Frustrating spins 5/2 on a butterfly

All 4 sites have spin s = 5/2. H = Σ J Sᵢ·Sⱼ over 5 bonds:
J = 4 on 1–2
J = 3 on 2–3, 2–4
J = x on 1–3, 1–4
As x rises from 0, bound the first point x* at which the ground state's total spin changes.

Bounds are rounded outwards (lower ones down, upper ones up), and the intercepts and slopes of the states' lines are rounded up. Percentages come from the printed bounds.

Write H = A + xB. For x ≤ 0, Lieb–Mattis applies to the sublattices {1,3,4} and {2}, of spins 3×5/2 = 15/2 and 5/2, so S = 5. Let E be the lowest energy with S = 5, and F that of the other 10 sectors. Certified diagonalization (<0.1 s) gives, at x = 0:
S | multiplets | energy ≥ | slope ⟨B⟩ ≤
1 | 15 | −41.845 | 2.483
2 | 21 | −48.988 | 4.972
3 | 24 | −56.254 | 7.467
4 | 24 | −63.585 | 9.965
5 | 21 | −70.958 | 12.464
6 | 15 | −51.068 | 12.431
7 | 10 | −27.809 | 12.408
8 | 6 | −1.151 | 12.405
The 3 sectors left out have energy ≥ −35.001.

Split B into solvable pieces, with S(…) summing spins:
  S₁·S(3,4) ≥ −(5/2)×(5 + 1) = −15
So B ≥ −15. By Weyl, F ≥ −63.585 − 15x while E's state at x = 0 gives E ≤ −70.957 + 12.464x, so x* ≥ 7.372/27.464 ≥ 0.268.

E and F are concave, so they lie above their chords and below their states' lines ⟨A⟩ + x⟨B⟩. The spin holds while one of E's lines is under F's chords, and has changed once one of F's lines is under E's chords. A coarse scan first finds the spin changed at x = 1.5, so start there.
x = 1.5: E ≥ −52.306 with line −70.878 + 12.382x, and F ≥ −54.878 (S = 3) with line −52.177 − 1.799x.
  −70.878 + 12.382x minus F's chord is −7.293 at 0 and 2.573 at 1.5, so x* ≥ 1.5×7.293/9.866 ≥ 1.10.
  −52.177 − 1.799x minus E's chord is 18.781 at 0 and −2.5695 at 1.5, so x* ≤ 1.5×18.781/21.3505 ≤ 1.32.
x = 1.2: E ≥ −56.026 with line −70.919 + 12.413x, and F ≥ −55.909 (S = 4) with line −61.706 + 4.832x.
  [0, 1.2] is safe: at worst, at 1.2, −56.023 < −55.909.
  −70.919 + 12.413x minus F's chord is −0.1144 at 1.2 and 2.5785 at 1.5, so x* ≥ 1.2 + 0.3×0.1144/2.6929 ≥ 1.2127.
  −61.706 + 4.832x minus E's chord is 0.1184 at 1.2 and −2.152 at 1.5, so x* ≤ 1.2 + 0.3×0.1184/2.2704 ≤ 1.2157.

So 1.2127 ≤ x* ≤ 1.2157. The width is 0.25% of the lower end, and Weyl's bound reached 22% of that end. Classical spins start to cant near 1.20. Further diagonalization finds a ground state with S = 4 at x = 1.22; S = 3 at x = 1.5; S = 1 at x = 3; S = 0 at x = 4.5, 6, 9, 15 and 30.